A random-field ferromagnet on the square bilayer, repeating every 18 sites

The infinite square bilayer consists of the integer points (x, y, z) with z = 0 or 1, with metric R² = x² + y² + z². Spins σ = ±1 have H = −Σ J σσ′ − Σ η σ, with bonds on the pairs at R² = 1. The couplings have periods (3,0,0) and (0,3,0). A cell's sites are a (0,0,0), b (1,0,0), c (2,0,0), d (0,1,0), e (1,1,0), f (2,1,0), g (0,2,0), h (1,2,0), i (2,2,0), j (0,0,1), k (1,0,1), l (2,0,1), m (0,1,1), n (1,1,1), o (2,1,1), p (0,2,1), q (1,2,1), r (2,2,1). Two letters name a bond, which may cross into the next cell. Unless listed, J = 1 and η = 0.

Sample 1: η = 1 on f; η = 2 on q; η = −3 on b; η = 3 on c; η = −4 on n; η = −5 on h; η = 5 on d, g.
Sample 2: η = −1 on d, g, i, p; η = 1 on f; η = −2 on e; η = 2 on j; η = −3 on n, r; η = −5 on o.
Sample 3: η = 1 on a, h; η = −3 on g, m, o; η = −4 on p, r; η = 4 on d, e, k, n; η = −5 on c, f; η = 5 on l, q.
Sample 4: η = −1 on h; η = 1 on d, i, k, o; η = −2 on m; η = 2 on l; η = −3 on a; η = 3 on f, g, p; η = −4 on e; η = −5 on q, r.

Bound each sample's ground-state energy per cell, E₀, over all configurations of the infinite lattice.

Per cell, E = −S + 2W, where S is the sum of the strengths |J| and |η|, and W is that sum over the broken (positive) terms. A path of bonds between opposite fields, written [a…b], must break a bond or an end's field. If such paths are weighted so that those through each term add to at most its strength, their total weight is at most W. Those tried here repeat no letter and have at most 6 terms.

Sample 1 has S = 73. Its shortest candidates have 3 terms ([bc], [gh], [hq], [nq]), and the best weights give W ≥ 4. Breaking bc, gh, hq, nq in every cell would pay for these, but gives [bef] no break. Allowing up to 4, 5 terms (25, 95 candidates) gives 9, 12.
The certificate puts weight 1 on [bc], [gh], [nq], [bag], [deh], [dmn], [fon], [gih], [befd], [clkn], [gpqh], [hbkq]. So E₀ ≥ −73 + 2·12 = −49.
Setting σ = +1 on the whole cell breaks b, h, n (a single letter is a field), so W = 12 and E₀ = −49. The shortest paths proved 33% of W. A ground state can break terms with spare strength only at zero density, and here these are ac, ad, aj, cf, ci, dg, en, fi, ir, jk, jl, jm, jp, lo, lr, mo, mp, or, pr, qr, c, d, g.

Sample 2 has S = 65. Its shortest candidates have 3 terms ([df], [ef], [fi], [fo], [jp]), and the best weights give W ≥ 2. Breaking jp, f in every cell would pay for these, but gives [daj] no break. Allowing up to 4 terms (25 candidates) gives 3.
The certificate puts weight 1 on [fi], [jp], [gaj]. So E₀ ≥ −65 + 2·3 = −59.
Setting σ = −1 on the whole cell breaks f, j, so W = 3 and E₀ = −59. The shortest paths proved 67% of W.

Sample 3 has S = 100. Its shortest candidates have 3 terms ([ac], [ag], [cl], [df], [dg], [dm], [ef], [gh], [lo], [lr], [mn], [no], [pq], [qr]), and the best weights give W ≥ 13. Breaking cl, df, dg, dm, ef, gh, lo, lr, mn, no, pq, qr, a in every cell would pay for these, but gives [cih] no break. Allowing up to 4 terms (82 candidates) gives 18.
The certificate puts weight 1 on [ac], [cl], [dg], [df], [dm], [ef], [lo], [lr], [mn], [no], [pq], [qr], [cbk], [dag], [ehg], [fih], [kjm], [ljp]. So E₀ ≥ −100 + 2·18 = −64.
Setting σ = −1 only on c, f, g, i, m, o, p, r breaks ac, ag, bc, cl, df, dg, dm, ef, gh, hi, jm, jp, lo, lr, mn, no, pq, qr, so W = 18 and E₀ = −64. The shortest paths proved 72% of W.

Sample 4 has S = 80. Its shortest candidates have 3 terms ([ad], [ag], [de], [dm], [ef], [gh], [hi], [ir], [kq], [lr], [mo], [mp], [or], [pq], [pr]), and the best weights give W ≥ 11. Breaking ag, ef, ir, kq, lr, mp, pq, pr, d, h, o in every cell would pay for these, but gives [adg] no break. Allowing up to 4 terms (76 candidates) gives 15.
The certificate puts weight 1 on [ag], [dm], [ef], [gh], [ir], [lr], [mp], [or], [pq], [pr], [adf], [acf], [ebk], [edg], [lkq]. So E₀ ≥ −80 + 2·15 = −50.
Setting σ = −1 on the whole cell breaks d, f, g, i, k, l, o, p, so W = 15 and E₀ = −50. The shortest paths proved 73% of W.

All this took 0.2 s, with the cell's paths already listed.